CO¹³⁺ at a bond length of 0.15: bounding the mean distance from the nucleus of charge 6 from both sides by a moment bootstrap

An electron moves around two fixed nuclei on the z axis: A, of charge 8, at z = −0.075, and B, of charge 6, at z = 0.075. Its distances are a from A and b from B. E is the ground-state energy. In atomic units, without the constant Coulomb energy between A and B,
  H = −∇²/2 + V, with V = −8/a − 6/b.
Take it as known from a trial state that E ≤ −70.5994. The trial state's other means are not bounds, however. The task is to bound the mean distance from the nucleus of charge 6 in the exact state, without a basis set.

Use the prolate spheroidal coordinates λ = 20(a + b)/3 and μ = 20(a − b)/3, and let p = λ² − μ², so that λ ≥ 1, −1 ≤ μ ≤ 1 and V = 80μ/(3p) − 560λ/(3p). The lowest state is unique and has no nodes, so it is a function of λ and μ. With Δ = ∇²,
  |∇λ|² = 1600(λ² − 1)/(9p), |∇μ|² = 1600(1 − μ²)/(9p), ∇λ·∇μ = 0, Δλ = 3200λ/(9p), Δμ = −3200μ/(9p).
The quantity to bound is the mean of O = 3λ/40 − 3μ/40. In the trial state, which comes from a large variational calculation, this mean is about 0.173 (computed).

Let ψ be the lowest state, ⟨X⟩ the mean of X with weight |ψ|², and g = ∇ ln ψ. For any function f, ⟨f(H − E)⟩ = 0, which after integrating by parts reads
  ⟨f|g|²/2 + f(V − E) − Δf/4⟩ = 0.
For any vector field Y, integrating by parts gives
  ⟨Y·g + div Y/2⟩ = 0,
where div(h∇v) = ∇h·∇v + hΔv. Here Y and ∇f must stay bounded near the charges, have no jumps, and grow at most like a power, so that no boundary term is left. The bootstrap keeps a few of these identities, forgets that they come from a wave function, and allows any probability distribution of the configuration and of g that satisfies them. The bound is the most extreme mean of any allowed distribution. An identity that this distribution already satisfies can't improve it alone. One that it violates may not either, if other distributions tie with it. To prove a bound, add the identities with multipliers, so that f and Y become sums. Completing the square in g gives
  ⟨f(V − E) − Δf/4 + div Y/2 − |Y|²/(2f)⟩ ≤ 0, provided that f ≥ 0.
As f ≥ 0, this stays true with E raised to −70.5994. Call the function in these brackets U. Then if O + U ≥ C everywhere, ⟨O⟩ ≥ C, and if O − U ≤ C everywhere, ⟨O⟩ ≤ C. “Proved” means that this was verified rigorously for all configurations by Bernstein subdivision. Proved bounds are rounded outwards. Limits are for ε → 0⁺, and a vanishing probability can still add to a mean that is large there. The distributions are rounded, so they meet even the kept identities only to within about 3% of their terms.

Each round scans a list of 26 simple identities for single additions, taking each f with its matching Y. It also looks for groups, by adding all the identities up to some degree and, if they gain, dropping the least useful in turn. It sets aside additions that gain too little, are numerically doubtful, or would bring more than 6 new identities or 14 in all. Of the rest it keeps the one with the largest estimate of ln(old gap/new gap)/(n + 1), even if another has a better bound. Here n is the number of identities added, and the gap is to the trial state's mean of O. Any other additions shown are picked afterwards, and only if their bounds are worse and don't nearly tie. The tests on the distributions also come afterwards, and play no part in the choice.

First the lower bound. Start with (1) and (2):
  (1) f = 1: ⟨|g|²⟩/2 + 80⟨μ/p⟩/3 − 560⟨λ/p⟩/3 − E = 0.
  (2) Y = ∇λ: ⟨∇λ·g⟩ + 1600⟨λ/p⟩/9 = 0.
With f = 0.0005 and Y = 0.0006∇λ, ⟨O⟩ ≥ 0.034 is proved.

Round 1. Some of the candidate identities:
  (3) Y = λ∇μ: ⟨λ∇μ·g⟩ − 1600⟨λμ/p⟩/9 = 0.
  (4) Y = μ∇μ: ⟨μ∇μ·g⟩ + 800⟨1/p⟩/9 − 800⟨μ²/p⟩/3 = 0.
  (5) f = λ: ⟨λ|g|²⟩/2 − 800⟨λ/p⟩/9 − 560⟨λ²/p⟩/3 + 80⟨λμ/p⟩/3 − E⟨λ⟩ = 0.
  (6) Y = λ∇λ: ⟨λ∇λ·g⟩ + 800⟨λ²/p⟩/3 − 800⟨1/p⟩/9 = 0.
Adding identities to those kept so far would give (computed):
  (3): ⟨O⟩ ≥ 0.056
  (4): ⟨O⟩ ≥ 0.111
  (5) and (6): ⟨O⟩ ≥ 0.048
Keep (4). With f = 0.0063 and Y = 0.0057∇λ − 0.002μ∇μ, ⟨O⟩ ≥ 0.11 is proved.
The allowed distribution with the smallest ⟨O⟩ is about this one (computed), which no wave function has:
  probability 0.85 at λ = 1.86, μ = 0.49 (0.10 from B), with g = −0.905∇λ + 0.16∇μ
  probability 0.15 at λ = 1.3, μ = −0.79 (0.038 from A), with g = −0.905∇λ − 0.25∇μ

Round 2. Some of the candidate identities, tested on this distribution with E = −70.5994:
  (7) f = μ: ⟨μ|g|²⟩/2 + 800⟨μ/p⟩/9 − 560⟨λμ/p⟩/3 + 80⟨μ²/p⟩/3 − E⟨μ⟩ = 0.
    Here the left side is 17.6 + 1.6 − 17.9 + 4.0 + 21.0 ≈ 26.3.
  (5) as above.
    Here the left side is 98 − 60 − 215 + 3 + 125 ≈ −49.
  (6) as above.
    Here the left side is −215 + 307 − 36 ≈ 56.
  (8) Y = μ∇λ: ⟨μ∇λ·g⟩ + 1600⟨λμ/p⟩/9 = 0.
    Here the left side is −38.9 + 17.1 ≈ −21.8.
Adding identities to those kept so far would give (computed):
  (5), (6) and (7): ⟨O⟩ ≥ 0.141
  (8): ⟨O⟩ ≥ 0.116
Keep (5), (6) and (7). Leaving one of them out would give, for example (computed):
  (5) and (6) alone: ⟨O⟩ ≥ 0.121
  (5) and (7) alone: ⟨O⟩ ≥ 0.122
With f = 0.0042 + 0.00042λ + 0.0005μ and Y = (0.0036 + 0.0007λ)∇λ − 0.0013μ∇μ, ⟨O⟩ ≥ 0.139 is proved.
The allowed distribution with the smallest ⟨O⟩ is about this one (computed), which no wave function has:
  probability 0.41 at λ = 1.34, μ = −0.16 (0.089 from A), with g = −0.969∇λ − 0.044∇μ
  probability 0.36 at λ = 1.93, μ = 0.65 (0.096 from B), with g = −0.928∇λ + 0.16∇μ
  probability 0.23 at λ = 1.8, μ = −1 (on the axis, 0.060 from A), with g = −1.09∇λ − 0.29∇μ
  probability 0.17ε at λ = 1/ε + 1, μ = 0 (far away, in the midplane), with g = −1.67∇λ

Round 3. Some of the candidate identities, tested on this distribution with E = −70.5994:
  (8) as above.
    Here the left side is 17.8 − 17.4 ≈ 0.4.
  (3) as above.
    Here the left side is 1.1 + 17.4 ≈ 18.5.
  (9) f = λ²: ⟨λ²|g|²⟩/2 + 800⟨1/p⟩/9 − 800⟨λ²/p⟩/3 − 560⟨λ³/p⟩/3 + 80⟨λ²μ/p⟩/3 − E⟨λ²⟩ = 0.
    Here the left side tends to +∞.
  (10) Y = λ²∇λ: ⟨λ²∇λ·g⟩ + 3200⟨λ³/p⟩/9 − 1600⟨λ/p⟩/9 = 0.
    Here the left side tends to −∞.
  (11) Y = ∇μ: ⟨∇μ·g⟩ − 1600⟨μ/p⟩/9 = 0.
    Here the left side is 0.03 + 12.2 ≈ 12.2.
Adding identities to those kept so far would give (computed):
  (8): no gain (meaning under about 1% of what is left to gain)
  (3): ⟨O⟩ ≥ 0.143
  (9) and (10): ⟨O⟩ ≥ 0.150
  (11): ⟨O⟩ ≥ 0.143
  (3), (9) and (11): ⟨O⟩ ≥ 0.163
Keep (3), (9) and (11). Leaving one of them out would give, for example (computed):
  (9) and (11) alone: ⟨O⟩ ≥ 0.157
  (3) and (11) alone: ⟨O⟩ ≥ 0.143
With f = 0.01473 − 0.00216λ + 0.0005μ + 0.00013λ² and Y = (0.0102 − 0.0006λ)∇λ + (0.0027 − 0.001λ − 0.00292μ)∇μ, ⟨O⟩ ≥ 0.1624 is proved.

Round 4. Some of the candidate identities:
  (12) Y = μ²∇λ: ⟨μ²∇λ·g⟩ + 1600⟨λμ²/p⟩/9 = 0.
  (13) f = λμ: ⟨λμ|g|²⟩/2 + 80⟨λμ²/p⟩/3 − 560⟨λ²μ/p⟩/3 − E⟨λμ⟩ = 0.
  (14) Y = λμ∇λ: ⟨λμ∇λ·g⟩ + 800⟨λ²μ/p⟩/3 − 800⟨μ/p⟩/9 = 0.
  (15) f = μ²: ⟨μ²|g|²⟩/2 − 800⟨1/p⟩/9 + 800⟨μ²/p⟩/3 − 560⟨λμ²/p⟩/3 + 80⟨μ³/p⟩/3 − E⟨μ²⟩ = 0.
Adding identities to those kept so far would give (computed):
  (10): ⟨O⟩ ≥ 0.1632
  (8): no gain
  (13) and (14): ⟨O⟩ ≥ 0.1640
  (12) and (15): ⟨O⟩ ≥ 0.1651
Keep (12) and (15). Leaving one of them out would give, for example (computed):
  (12) alone: no gain
  (15) alone: ⟨O⟩ ≥ 0.1630
With f = 0.016916 − 0.00194λ + 0.0005μ + 0.00014λ² + 0.00075μ² and Y = (0.01193 − 0.0003λ + 0.0006μ²)∇λ + (0.003 − 0.0009λ − 0.00288μ)∇μ, ⟨O⟩ ≥ 0.1648 is proved.

Now the upper bound. Start with (1) and (2).
No bound is found with these alone, so the search first adds (4) and (5).
With f = 0.0006 + 0.00107λ and Y = 0.002∇λ − 0.002μ∇μ, ⟨O⟩ ≤ 0.264 is proved.
The allowed distribution with the largest ⟨O⟩ is about this one (computed), which no wave function has:
  probability 0.71 at λ = 1.77, μ = −0.62 (0.086 from A), with g = −0.802∇λ − 0.497∇μ
  probability 0.29 at λ = 3.44, μ = −1 (on the axis, 0.18 from A), with g = −0.467∇λ − 0.467∇μ
  probability 0.51ε at λ = 1/ε + 1, μ = 0 (far away, in the midplane), with g = 0

Round 1. Some of the candidate identities, tested on this distribution with E = −70.5994:
  (7) as above.
    Here the left side is −27.3 − 16.6 + 70.1 + 3.4 − 51.6 ≈ −22.0.
  (8) as above.
    Here the left side is 72.8 − 66.8 ≈ 6.0.
  (3) as above.
    Here the left side is −24.9 + 66.8 ≈ 41.9.
  (6) as above.
    Here the left side is −222 + 300 − 25 ≈ 53.
  (11) as above.
    Here the left side is −14.1 + 33.2 ≈ 19.1.
  (14) as above.
    Here the left side is 169 − 218 + 17 ≈ −32.
Adding identities to those kept so far would give (computed):
  (6): ⟨O⟩ ≤ 0.250
  (7) and (8): ⟨O⟩ ≤ 0.226
  (3), (6), (7) and (8): ⟨O⟩ ≤ 0.185
  (11): ⟨O⟩ ≤ 0.241
  (14): ⟨O⟩ ≤ 0.259
Keep (3), (6), (7) and (8). Leaving one of them out would give, for example (computed):
  (3), (7) and (8) alone: ⟨O⟩ ≤ 0.213
  (6), (7) and (8) alone: ⟨O⟩ ≤ 0.203
With f = 0.00152 + 0.002084λ − 0.0018μ and Y = (0.00243 + 0.0013λ − 0.0009μ)∇λ + (0.00065λ − 0.00175μ)∇μ, ⟨O⟩ ≤ 0.1852 is proved.
The allowed distribution with the largest ⟨O⟩ is about this one (computed), which no wave function has:
  probability 0.642 at λ = 1.73, μ = −0.56 (0.088 from A), with g = −0.845∇λ − 0.343∇μ
  probability 0.23 at λ = 1.44, μ = 0.61 (0.062 from B), with g = −1.1∇λ + 0.038∇μ
  probability 0.072 at λ = 2.07, μ = 1 (on the axis, 0.080 from B), with g = −1.05∇λ + 0.1∇μ
  probability 0.056 at λ = 2.34, μ = −1 (on the axis, 0.10 from A), with g = −0.777∇λ − 0.399∇μ
  probability 0.55ε at λ = 1/ε + 1, μ = 1 (far away, on the axis, on the side of B), with g = −0.624∇λ − 0.312∇μ

Round 2. Some of the candidate identities, tested on this distribution with E = −70.5994:
  (13) as above.
    Here the left side is 9.3 + 7.4 + 38.3 + 10.5 ≈ 65.5.
  (14) as above.
    Here the left side is −26.2 − 54.7 + 3.8 ≈ −77.1.
  (9) as above.
    Here the left side tends to +∞.
  (10) as above.
    Here the left side tends to −∞.
  (15) as above.
    Here the left side is 25.9 − 36.4 + 42.6 − 51.7 − 0.05 + 29.3 ≈ 9.7.
  (12) as above.
    Here the left side is −54.2 + 49.3 ≈ −4.9.
  (11) as above.
    Here the left side is −9.46 + 7.52 ≈ −1.94.
Adding identities to those kept so far would give (computed):
  (13) and (14): ⟨O⟩ ≤ 0.1841
  (9) and (10): ⟨O⟩ ≤ 0.1791
  (12) and (15): ⟨O⟩ ≤ 0.1834
  (11): ⟨O⟩ ≤ 0.1822
Keep (9) and (10). Leaving one of them out would give, for example (computed):
  (9) alone: ⟨O⟩ ≤ 0.1797
With f = 0.007542 + 0.00009λ − 0.00206μ + 0.00033λ² and Y = (0.00607 + 0.0002λ − 0.0013μ + 0.00025λ²)∇λ + (0.001λ − 0.00266μ)∇μ, ⟨O⟩ ≤ 0.1793 is proved.

Round 3. Adding identities to those kept so far would give (computed):
  (13) and (14): ⟨O⟩ ≤ 0.1776
  (14): ⟨O⟩ ≤ 0.1782
  (11): ⟨O⟩ ≤ 0.1779
  (12) and (15): ⟨O⟩ ≤ 0.1765
Keep (12) and (15). Leaving one of them out would give, for example (computed):
  (15) alone: ⟨O⟩ ≤ 0.1776
  (12) alone: ⟨O⟩ ≤ 0.1785
With f = 0.005299 + 0.00082λ − 0.00174μ + 0.00026λ² + 0.0004μ² and Y = (0.00463 + 0.0007λ − 0.001μ + 0.0002λ² + 0.00025μ²)∇λ + (0.00095λ − 0.001916μ)∇μ, ⟨O⟩ ≤ 0.1767 is proved.
The allowed distribution with the largest ⟨O⟩ is about this one (computed), which no wave function has:
  probability 0.451 at λ = 1.58, μ = −0.33 (0.094 from A), with g = −0.839∇λ − 0.271∇μ
  probability 0.27 at λ = 3.43, μ = −0.47 (0.22 from A), with g = −0.821∇λ − 0.344∇μ
  probability 0.13 at λ = 1.25, μ = 0.66 (0.044 from B), with g = −0.915∇λ + 0.013∇μ
  probability 0.098 at λ = 3.4, μ = 1 (on the axis, 0.18 from B), with g = −0.879∇λ − 0.13∇μ
  probability 0.051 at λ = 1.36, μ = −1 (on the axis, 0.027 from A), with g = −0.797∇λ − 0.355∇μ

Round 4. Some of the candidate identities, tested on this distribution with E = −70.5994:
  (16) Y = λμ∇μ: ⟨λμ∇μ·g⟩ + 800⟨λ/p⟩/9 − 800⟨λμ²/p⟩/3 = 0.
    Here the left side is 6.1 + 56.5 − 60.3 ≈ 2.3.
  (14) as above.
    Here the left side is 30.3 − 45.3 + 4.3 ≈ −10.7.
  (13) as above.
    Here the left side is −11.5 + 6.0 + 31.7 − 21.1 ≈ 5.1.
  (11) as above.
    Here the left side is −9.07 + 8.52 ≈ −0.55.
Adding identities to those kept so far would give (computed):
  (16): ⟨O⟩ ≤ 0.1763
  (13) and (14): ⟨O⟩ ≤ 0.1758
  (11): ⟨O⟩ ≤ 0.1765
Keep (13) and (14). Leaving one of them out would give, for example (computed):
  (14) alone: ⟨O⟩ ≤ 0.1764
  (13) alone: ⟨O⟩ ≤ 0.1765
With f = 0.004105 + 0.000433λ − 0.001156μ + 0.00032λ² − 0.00041λμ + 0.00026μ² and Y = (0.00357 + 0.00036λ − 0.0007μ + 0.00026λ² − 0.00035λμ + 0.0001μ²)∇λ + (0.00076λ − 0.00163μ)∇μ, ⟨O⟩ ≤ 0.176 is proved.

Together, 0.1648 ≤ ⟨O⟩ ≤ 0.176.